First stop band of a dielectric stack of four layers

An infinite stack of period 1 has thicknesses d = 0.3, 0.1, 0.1 and 0.5 and permittivities ε = 2.25, 5, 9 and 12. Let ν be the period over the vacuum wavelength, and λ = (2πν)². At normal incidence −(p u′)′ = λ w u, with p = 1 and w = ε. Bound the edges ν₁ and ν₂ of the first gap.

Bounds are rounded outwards (lower ones down, upper ones up). Percentages come from the printed numbers, and those after “at least” are rounded down.

The edges are the two lowest antiperiodic eigenvalues λⱼ = 1/xⱼ, and by Hadamard's theorem the period's transfer matrix has (2 + tr T)/4 = Π(1 − λxⱼ). A layer with r = d/p, m = wd and φ² = λrm multiplies (u, pu′) by [[cos φ, r sin φ/φ], [−λm sin φ/φ, cos φ]]. The running product T is a power series with exact rational coefficients, shown here cut short and rounded:

through layer | r | m | T₁₁ | T₁₂ | T₂₁ | T₂₂
1 | 0.3 | 0.675 | 1 − 0.10125λ + 0.0017086λ² | 0.3 − 0.010125λ | −0.675λ + 0.022781λ² | 1 − 0.10125λ + 0.0017086λ²
2 | 0.1 | 0.5 | 1 − 0.19375λ + 0.0071846λ² | 0.4 − 0.028583λ | −1.175λ + 0.094448λ² | 1 − 0.27625λ + 0.010657λ²
3 | 0.1 | 0.9 | 1 − 0.35625λ + 0.027448λ² | 0.5 − 0.075708λ | −2.075λ + 0.33520λ² | 1 − 0.68125λ + 0.054550λ²
4 | 0.5 | 6 | 1 − 2.8938λ + 1.6232λ² | 1 − 1.4163λ | −8.075λ + 8.5852λ² | 1 − 5.1813λ + 3.4057λ²

The full, unrounded product has
(2 + tr T)/4 ≈ 1 − 2.01875 λ + 1.25721 λ² − 0.308168 λ³ + 0.0402930 λ⁴ − 0.00327446 λ⁵ + …

The xⱼ are the Green's operator's eigenvalues, all positive, and Newton's identities give its traces sₙ = Σ xⱼⁿ:
s₁ = Σr Σm/4 = 1×8.075/4 = 2.01875
s₂ ≈ 2.01875 s₁ − 1.25721 × 2 ≈ 1.56093
s₃ ≈ 2.01875 s₂ − 1.25721 s₁ + 0.308168 × 3 ≈ 1.53764
s₄ ≈ 2.01875 s₃ − 1.25721 s₂ + 0.308168 s₁ − 0.0402930 × 4 ≈ 1.60264
s₅ ≈ 2.01875 s₄ − 1.25721 s₃ + 0.308168 s₂ − 0.0402930 s₁ + 0.00327446 × 5 ≈ 1.71825

Since x₁ ≤ s₁, ν₁ ≥ 0.112 (Lyapunov, Krein). The ratio sₙ/sₙ₋₁ bounds x₁ from below, being a weighted mean of the xⱼ. Likewise the roots of (s₃ − xs₂)(s₅ − xs₄) = (s₄ − xs₃)² are Ritz values, and bound x₁ and x₂ from below. From these s₂ to s₅, x² − 1.5865x + 0.53612 ≈ 0, so x₁ ≥ 1.0984 and x₂ ≥ 0.488. Each leaves less of s₅ for the other: x₁⁵ + x₂⁵ ≤ s₅, with x₂ ≤ x₁, gives x₁ ≤ 1.1108 and x₂ ≤ 0.654. The exact traces confirm all four. Without rounding, in terms of ν = 1/(2π√x), and ending at other traces, against a true gap of about 0.06036 (uncertified, from the roots of 2 + tr T):

last trace | ν₁ | ν₂ | share of the gap proved
1 | ≥ 0.112 | ≥ 0.158 | none
2 | [0.142, 0.181] | ≥ 0.169 | none
3 | [0.148, 0.161] | ≥ 0.174 | 21.5%
4 | [0.1500, 0.1549] | [0.180, 0.361] | 41.6%
5 | [0.15101, 0.15186] | [0.196, 0.228] | 73.1%
6 | [0.151260, 0.151335] | [0.2082, 0.2139] | 94.2%
7 | [0.1512841, 0.1512899] | [0.21109, 0.21197] | 99.1%
8 | [0.1512860, 0.1512865] | [0.21156, 0.21170] | 99.9%
9 | [0.1512861, 0.1512863] | [0.211632, 0.211653] | 99.98%

Nine traces take 19 ms and forbid 0.1512863 < ν < 0.211632, a band 33% as wide as its central frequency. By their upper bounds, the two edges supply at least 54% and 28% of s₁, and 88% and 11% of s₃. The travel time is Σ√(rm) ≈ 0.450 + 0.224 + 0.300 + 1.73, so Bragg's condition gives ν ≈ 0.185, inside the gap.